Two qubits with XY exchange, and two modes with transverse coupling

With Pauli matrices X, Y, Z and untruncated oscillators a and b, in units of a's quantum,
H = 1.5Z₁ + 3Z₂ − 0.25(X₁X₂ + Y₁Y₂) + a†a + 1.5b†b + 0.4X₁(a + a†) + (0.6X₁ + 0.3X₂)(b + b†).
Bound the ground energy E from below, by sums of squares and by constraints on the ground state's moments.

Bounds are rounded outwards (lower ones down, upper ones up). Gaps and percentages come from the printed numbers, unless stated otherwise.

H is real and commutes with Z₁Z₂(−1)^(a†a + b†b). A Ritz state with up to 8 quanta gives E ≤ −4.65086731, which is S ≈ 0.151 below the uncoupled level at −4.500. Dropping the squares A†A with A = 0.4X₁ + a and 1.5A†A with A = 0.4X₁ + 0.2X₂ + b leaves −0.46 + 1.5Z₁ + 3Z₂ − 0.49X₁X₂ − 0.25Y₁Y₂, so E ≥ −4.9664, a gap of 2.1 S.

Any other squares A†A may be dropped too, if what remains acts on the qubits alone. Letting A combine a, a†, b, b† and qubit operators of the same symmetry gives −4.6579, closing 98% of that gap. Further terms in A, the best pair first, with the runners-up in brackets:
Z₁b and Z₁b†: −4.6528, 99% closed (in their place, the pair with Z₁Z₂b would reach about −4.6529 and that with Z₁a −4.6542).
Z₁a and Z₁a†: −4.65136, 99.8% closed (in their place, the pair with Z₁Z₂a would reach about −4.65142 and that with X₁X₂a −4.65238).

Pruned and rounded, such a certificate is H = R + Σ Qᵢⱼvᵢ†vⱼ, with Q positive semidefinite and given by its lower triangle:
v = (X₁, iY₁, X₂, iY₂, a, a†, b, b†),
Q = [0.862; −0.75, 0.693; −0.125, 0.126, 1.515; 0.136, −0.125, −1.5, 1.49; 0.257, −0.143, 0.004, 0.001, 0.967; 0.143, −0.143, −0.004, 0.001, 0, 0.033; 0.415, −0.184, 0.188, −0.115, −0.044, −0.009, 1.431; 0.185, −0.184, 0.112, −0.115, 0.009, 0.044, 0, 0.069].
Expanding reproduces H's terms with oscillators, for example:
X₁a: 0.257 + 0.143 = 0.4
X₁b: 0.415 + 0.185 = 0.6
X₂b: 0.188 + 0.112 = 0.3
a†a: 0.967 + 0.033 = 1
b†b: 1.431 + 0.069 = 1.5
iY₁a: 0.143 − 0.143 = 0
X₂a: 0.004 − 0.004 = 0
iY₂a: −0.001 + 0.001 = 0
iY₁b: 0.184 − 0.184 = 0
iY₂b: 0.115 − 0.115 = 0
What remains is R = −4.662, so E ≥ −4.662. This short version closes 96% of the first gap.

Allowing every A that is linear in the oscillators is the same as minimizing ⟨H⟩ over moments of degree 2 with all ⟨A†A⟩ ≥ 0, and gives −4.650901. An eigenstate also has ⟨[H, O]⟩ = 0, which that optimum violates. Of the most violated cases, these four gain most, with shares from unrounded bounds:
[H, X₁X₂a²] = −0.8X₂a − 2X₁X₂a² + 6iX₁Y₂a² + 3iY₁X₂a² has the mean 0.023. Imposed alone, it closes 34% of what is left.
[H, X₁X₂b†a] = 0.3X₁a + 0.6X₂a − 0.4X₂b† + 0.5X₁X₂b†a + 6iX₁Y₂b†a + 3iY₁X₂b†a has the mean 0.0014. Imposed alone, it closes 13% of what is left.
[H, X₂a] = −0.4X₁X₂ − X₂a + 6iY₂a + 0.5iY₁Z₂a has the mean −0.0031. Imposed alone, it closes 4.1% of what is left.
[H, Z₁X₂a] = −0.4iY₁X₂ + 0.5iY₁a − Z₁X₂a + 6iZ₁Y₂a − 0.8i(Y₁X₂a² + Y₁X₂a†a) − 1.2i(Y₁X₂ab + Y₁X₂b†a) has the mean −0.0032. Imposed alone, it closes 4.1% of what is left.
A ground state has ⟨O†[H, O]⟩ ≥ 0 as well, since O cannot lower its energy. The cases that limit the fourth moments are
O = a²: ⟨0.8X₁a†²a + 2a†²a²⟩ ≤ 0.
O = ab: ⟨0.6X₁a†b†a + 0.3X₂a†b†a + 0.4X₁a†b†b + 2.5a†b†ab⟩ ≤ 0.
O = b²: ⟨1.2X₁b†²b + 0.6X₂b†²b + 3b†²b²⟩ ≤ 0.

In the table O runs over the products whose commutator fits the degree, and ⟨Oᵢ†[H, Oⱼ]⟩ is a positive matrix.
constraints | moments | lower bound | gap/S | time
degree 2: squares | 65 | −4.650901 | 2.2e-4 | 20 ms
and [H, O] | 65 | −4.650878 | 7.1e-5 | 20 ms
and O†[H, O] | 65 | −4.6508769 | 6.4e-5 | 60 ms
degree 4: squares alone | 291 | −4.650901 | 2.2e-4 | 0.2 s
and O†[H, O] for O = a², ab, b² | 291 | −4.65086801 | 4.6e-6 | 0.2 s
and [H, O] | 291 | −4.65086753 | 1.5e-6 | 0.3 s
and O†[H, O] | 291 | −4.65086733* | 1.3e-7 | 0.7 s
*Proved, but the solver was too inaccurate to tell whether these constraints give more.
Squares of degree 4 alone gain nothing, as their quartic terms cannot cancel. The solver's residuals are bounded with the ground state's ‖aᵏψ‖ ≤ 0.4ᵏ and ‖bᵏψ‖ ≤ 0.6ᵏ, which follow from taking those powers for O. Maximizing ⟨H⟩ under the last row's constraints gives E ≤ −4.6508673 with no trial state.

With ⟨H⟩ held below the Ritz bound, the sixth row encloses these moments of the equal mixture of ground states:
moment | first row's optimum (uncertified) | proved
⟨Z₁⟩ | −0.932 | [−0.9323, −0.9322]
⟨Z₂⟩ | −0.994 | [−0.9937, −0.9936]
⟨X₁X₂⟩ | 0.037 | [0.0370, 0.0371]
⟨Y₁Y₂⟩ | −0.001 | [−0.0008, −0.0007]
⟨X₁a⟩ | −0.121 | [−0.1207, −0.1206]
⟨X₁b⟩ | −0.164 | [−0.1641, −0.1640]
⟨X₂b⟩ | −0.061 | [−0.0613, −0.0612]
⟨a²⟩ | 0.048 | [0.0482, 0.0483]
⟨a†a⟩ | 0.017 | [0.0171, 0.0172]